An electron in a layer with a magnetic field: local-energy bounds

In effective atomic units, H = −½ d²/dz² + 0.00125z² acts in the 1D continuum region 0 < z < 10, with ψ = 0 on both walls. A magnetic field B = 0.05 lies in the plane of the walls, and the momentum along them centres its parabola at z = 0. Bound E, the lowest level, from both sides.

Bounds, including intermediate ones, are rounded outwards (lower ones down, upper ones up). Gaps and shortfalls come from the printed numbers.

Since 0.00125z² ≥ 0, and the lowest level without it is at least 0.04934, E ≥ 0.04934.

Put z = 10x and write ψ = f(x). On 0 < x < 1,
  Hf = [−f″ + 25x² f]/200.
The boundary conditions are f(0) = 0 and f(1) = 0. If f > 0 inside, E lies between the extremes of the local energy e = Hf/f (Barta). For e to stay finite, f needs f″(0) = 0 and f″(1) = 0.

For f = a₀ + a₁x + a₂x² + a₃x³ + a₄x⁴ that means a₀ = 0, a₂ = 0, a₀ + a₁ + a₂ + a₃ + a₄ = 0 and a₂ + 3a₃ + 6a₄ = 0, so f = x − 2x³ + x⁴ = x(1 − x)(1 + x − x²). Then e = (12 + 25x² + 25x³ − 25x⁴)/(200 + 200x − 200x²), which is least near x = 0.14 and greatest at x = 1, so 0.056 ≤ E ≤ 0.185.

Degree 5 allows:
  f = x(1 − x)(3 + 3x − 7x² + 3x³) = 3x − 10x³ + 10x⁴ − 3x⁵,
  f′ = 3 − 30x² + 40x³ − 15x⁴,
  f″ = −60x + 120x² − 60x³,
  200·Hf = 60x − 120x² + 135x³ − 250x⁵ + 250x⁶ − 75x⁷,
  e = (12 − 12x + 15x² + 15x³ − 35x⁴ + 15x⁵)/(120 + 120x − 280x² + 120x³).
Expand both polynomials in x^j(1 − x)^(5 − j):
j | numerator | denominator | ratio
0 | 12 | 120 | 0.1000
1 | 48 | 720 | 0.0667
2 | 87 | 1400 | 0.0621
3 | 108 | 1200 | 0.0900
4 | 52 | 480 | 0.1083
5 | 10 | 80 | 0.1250
The denominators are positive, so f has no other zero and e is a weighted mean of the ratios. Rows 2 and 5 prove 0.0621 ≤ E ≤ 0.1250.

Degree 10 does better:
  f = x(1 − x)(24 + 24x − 41x² − 40x³ + 30x⁴ + 86x⁵ − 112x⁶ + 49x⁷ − 7x⁸) = 24x − 65x³ + x⁴ + 70x⁵ + 56x⁶ − 198x⁷ + 161x⁸ − 56x⁹ + 7x¹⁰,
  f′ = 24 − 195x² + 4x³ + 350x⁴ + 336x⁵ − 1386x⁶ + 1288x⁷ − 504x⁸ + 70x⁹,
  f″ = −390x + 12x² + 1400x³ + 1680x⁴ − 8316x⁵ + 9016x⁶ − 4032x⁷ + 630x⁸,
  200·Hf = 390x − 12x² − 800x³ − 1680x⁴ + 6691x⁵ − 8991x⁶ + 5782x⁷ + 770x⁸ − 4950x⁹ + 4025x¹⁰ − 1400x¹¹ + 175x¹²,
  e = (390 + 378x − 422x² − 2102x³ + 4589x⁴ − 4402x⁵ + 1380x⁶ + 2150x⁷ − 2800x⁸ + 1225x⁹ − 175x¹⁰)/(4800 + 4800x − 8200x² − 8000x³ + 6000x⁴ + 17200x⁵ − 22400x⁶ + 9800x⁷ − 1400x⁸).
Expand both polynomials in x^j(1 − x)^(10 − j):
j | numerator | denominator | ratio
0 | 390 | 4800 | 0.081250
1 | 4278 | 52800 | 0.081023
2 | 20530 | 251000 | 0.081793
3 | 54930 | 675200 | 0.081354
4 | 91711 | 1131600 | 0.081045
5 | 101266 | 1240400 | 0.081640
6 | 74623 | 912400 | 0.081788
7 | 36780 | 452200 | 0.081336
8 | 11945 | 146800 | 0.081369
9 | 2331 | 28600 | 0.081503
10 | 211 | 2600 | 0.081154
Rows 1 and 2, rounded outwards, prove 0.081022 ≤ E ≤ 0.081793. Subdivision sharpens that to 0.081153 ≤ E ≤ 0.081496, with e least at x = 1.

The next level is Δ ≈ 0.157 higher. Polynomials fitted to flatten e about a numerical solution's energy, checked exactly, give:
degree | lower | upper | gap/Δ | seconds
6 | 0.074 | 0.092 | 0.11 | 0.009
8 | 0.0807 | 0.0822 | 0.0096 | 0.01
10 | 0.081401 | 0.081455 | 3.4e-4 | 0.02
12 | 0.0814271 | 0.0814291 | 1.3e-5 | 0.02
15 | 0.081428083 | 0.081428099 | 1.0e-7 | 0.03

At E ≈ 0.08143 the eigenfunction's series begins x − 2.71x³ + 3.46x⁵, and f/24 begins x − 2.71x³ + 0.0417x⁴ + 2.92x⁵. The printed f of degree 10 has ⟨z⟩ ≈ 4.495, against 4.494 for the eigenfunction (both uncertified). Its bounds are 0.0022 Δ apart, while its mean energy is only 6.5e-8 Δ above E (from unrounded values). The comparison bound falls short of the best upper bound by 0.20 Δ (potential's minimum).

Local-energy bounds on the same level as the outer wall moves:
outer wall's z | lower | upper
7 | 0.11761 | 0.11762
9 | 0.08776 | 0.08777
10 | 0.08142 | 0.08143
13 | 0.07547 | 0.07548